A lower bound worked in full for HAlSiH, (3e, 3o)

The model geometry is planar Cs, with these bond lengths in Å: Al–Si 2.30; Al–H1 1.60; Si–H2 1.64. Angles: H1–Al–Si 162°, H2–Si–Al 56°. Dihedral: H1–Al–Si–H2 0°. H is the Coulomb Hamiltonian of 3 electrons in the 3 natural orbitals of a ²A″ CASSCF/def2-SVP solution, with 13 inner orbitals (11 a′, 2 a″) kept full.

Orbitals (Cs labels; main atomic weights):
1 (a′): σ(Si–H2); H2 1s 52%, Si 3p 31%
2 (a″): π(Al–Si); Si 3p 70%, Al 3p 29%
3 (a′): σ*(Si–H2); H2 1s 44%, Si 3p 37%

With E_pq = Σ_σ a†_pσ a_qσ, and leaving out the constant energy of the nuclei and inner orbitals, H = Σ h_pq E_pq + ½ Σ (pq|rs)(E_pq E_rs − δ_qr E_ps). The integrals below, rounded to whole millihartrees (mEh), define this finite model, whose lower bounds say nothing about the continuum. Those not related to them by permutation symmetry are zero.
h₁₁ = −1239, h₂₂ = −823, h₃₃ = −648, h₁₃ = −118
(11|11) = 491, (22|22) = 301, (33|33) = 505, (11|22) = 278, (11|33) = 481, (22|33) = 283
(12|12) = 10, (13|13) = 130, (23|23) = 12
(11|13) = 128, (12|23) = −8, (13|22) = −13, (13|33) = 141

Enclose its lowest doublet energy E by a trial state and a certificate short enough to check.

Energy bounds are rounded outwards (lower ones down, upper ones up), and floors on eigenvalues and the certificate's constant are rounded down. Gaps come from the printed energies.

The determinant Φ with occupations |210⟩ has E₀ = 2h₁₁ + h₂₂ + (11|11) + 2(11|22) − (12|12) = −2264. These orthogonal functions have its spin:
E₃₁²Φ/2, with coupling to Φ (13|13) = 130, lies −2h₁₁ + 2h₃₃ − (11|11) + (33|33) − 2(11|22) + 2(22|33) + (12|12) − (23|23) = 1204 above it
On Φ and these, H − E₀ has the lower triangle [0; 130, 1204]. The coefficients 1, −0.11 give E ≤ −2264 − 14.0316/1.0121 ≤ −2277.86. Full CI, which is numerically exact, gives E ≤ −2278.113, so the correlation energy E₀ − E is 14.113 mEh.

On 3 electrons, H is a sum over pairs of K = (h + h′)/2 + v, where h and h′ act on the pair's two electrons and v is their repulsion. A doublet has on average 1.5 singlet and 1.5 triplet pairs. Each costs at least K's lowest eigenvalue for its spin (the D condition). The normalized pair 11 has 2×(−1239)/2 + 491 = −748.0, and 12 has (−1239 − 823)/2 + 278 ± 10. Here are K's blocks, as rounded lower triangles, each with a floor on its eigenvalues that was proved by exact elimination.
Singlet 11, 13, 22, 33: [−748.0; 97.6, −332.5; 10.0, −11.3, −522.0; 130.0, 116.0, 12.0, −143.0] ≥ −787.3
Singlet 12, 23: [−743.0; −80.0, −440.5] ≥ −762.9
Triplet 12, 23: [−763.0; 64.0, −464.5] ≥ −776.2
Triplet 13: −592.5
So E ≥ −1.5×787.3 − 1.5×776.2 ≥ −2345.3, a gap of 476% of the correlation energy.

Holes give the Q condition. The full shell has the Fock elements F₁₁ = −1239 + 491 + 2×278 − 10 + 2×481 − 130 = 630, F₂₂ = −823 + 301 + 2×278 − 10 + 2×283 − 12 = 578, F₃₃ = −648 + 505 + 2×481 − 130 + 2×283 − 12 = 1243 and F₁₃ = 133, and the energy tr(h + F) = −259. Its 3 holes have −F for h and the same repulsion, and form 1.5 singlet and 1.5 triplet pairs.
Singlet 11, 13, 22, 33: [−139.0; 87.0, −325.5; 10.0, −11.3, −277.0; 130.0, 105.4, 12.0, −738.0] ≥ −782.0
Singlet 12, 23: [−316.0; −87.5, −615.5] ≥ −639.2
Triplet 12, 23: [−336.0; 71.5, −639.5] ≥ −655.6
Triplet 13: −585.5
So E ≥ −259 − 1.5×782.0 − 1.5×655.6 = −2415.4, a gap of 973%.

Subtracting squares first does better. Let γ_pq = ⟨E_pq⟩ and Γ_pq,rs = Σ_στ ⟨a†_pσ a†_qτ a_sτ a_rσ⟩ = Γ_qp,sr = Γ_rs,pq in a real state, so that ⟨H⟩ = Σ h_pq γ_pq + ½ Σ (pr|qs) Γ_pq,rs. ‖B‖² is ⟨B†B⟩ summed over any spin components, P†_pq = a†_p↑a†_q↓ + a†_q↑a†_p↓ (one term if p = q), and σ_pq = a†_p σ a_q with Pauli's matrices.
s₁ = ‖P†₁₃ + 0.73P†₁₁ + 0.08P†₃₃‖² = 2.5393 − 1.5329γ₁₁ − 1.0064γ₃₃ − 1.62γ₁₃ + 0.26645Γ₁₁,₁₁ + Γ₁₃,₁₃ + Γ₁₃,₃₁ + 0.0032Γ₃₃,₃₃ + 1.46Γ₁₁,₁₃ + 0.0584Γ₁₁,₃₃ + 0.16Γ₁₃,₃₃
s₂ = ‖P†₂₂ + 0.15P†₁₁‖² = 1.0225 − 0.0225γ₁₁ − γ₂₂ + 0.01125Γ₁₁,₁₁ + 0.5Γ₂₂,₂₂ + 0.15Γ₁₁,₂₂
s₃ = ‖σ₁₃ − 0.11σ₃₁ + 0.03σ₂₂‖² = 0.0363γ₁₁ + 0.0027γ₂₂ + 3γ₃₃ − 2.0242Γ₁₃,₁₃ − 1.0121Γ₁₃,₃₁ − 0.0027Γ₂₂,₂₂ + 0.66Γ₁₁,₃₃ − 0.1068Γ₁₂,₂₃ − 0.0534Γ₁₂,₃₂

In ⟨H⟩ − 168.4s₁ − 59.6s₂ − 163.5s₃, these coefficients change:
constant: −2.5393×168.4 − 1.0225×59.6 ≥ −488.56
γ₁₁: −1239 + 1.5329×168.4 + 0.0225×59.6 − 0.0363×163.5 ≈ −985.45
γ₂₂: −823 + 59.6 − 0.0027×163.5 ≈ −763.84
γ₃₃: −648 + 1.0064×168.4 − 3×163.5 ≈ −969.02
γ₁₃: −236 + 1.62×168.4 ≈ 36.81
Γ₁₁,₁₁: 245.5 − 0.26645×168.4 − 0.01125×59.6 ≈ 199.96
Γ₁₃,₁₃: 481 − 168.4 + 2.0242×163.5 ≈ 643.56
Γ₁₃,₃₁: 130 − 168.4 + 1.0121×163.5 ≈ 127.08
Γ₂₂,₂₂: 150.5 − 0.5×59.6 + 0.0027×163.5 ≈ 121.14
Γ₃₃,₃₃: 252.5 − 0.0032×168.4 ≈ 251.96
Γ₁₁,₁₃: 256 − 1.46×168.4 ≈ 10.14
Γ₁₁,₂₂: 10 − 0.15×59.6 = 1.06
Γ₁₁,₃₃: 130 − 0.0584×168.4 − 0.66×163.5 ≈ 12.26
Γ₁₂,₂₃: −16 + 0.1068×163.5 ≈ 1.46
Γ₁₂,₃₂: −26 + 0.0534×163.5 ≈ −17.27
Γ₁₃,₃₃: 282 − 0.16×168.4 ≈ 255.06
Sharing each, unrounded, among its equal moments gives new integrals, and a new K.
Singlet 11, 13, 22, 33: [−585.54; 20.18, −206.60; 1.06, −11.31, −521.56; 12.26, 193.37, 12.00, −465.10] ≥ −586.79
Singlet 12, 23: [−586.65; 1.30, −571.43] ≥ −586.77
Triplet 12, 23: [−606.65; 0.16, −595.43] ≥ −606.66
Triplet 13: at least −460.76
So E ≥ −488.56 − 1.5×586.79 − 1.5×606.66 ≥ −2278.74, a gap of 4.4%, and with the short trial state −2278.74 ≤ E ≤ −2277.86.

What each square buys, with the weights optimized afresh each time:
square | E ≥ with those up to it | E ≥ with all but it
s₁ | −2294.3 | −2343.4
s₂ | −2289.8 | −2294.3
s₃ | −2278.7 | −2289.8

A semidefinite program over all squares of aa, a†a† and a†a (DQG) certifies −2278.183 (a gap of 0.50%, in 0.01 s). Adding T1 and T2′, the sums of two squares of cubic operators whose three-electron terms cancel, gives −2278.114 (exact but for rounding).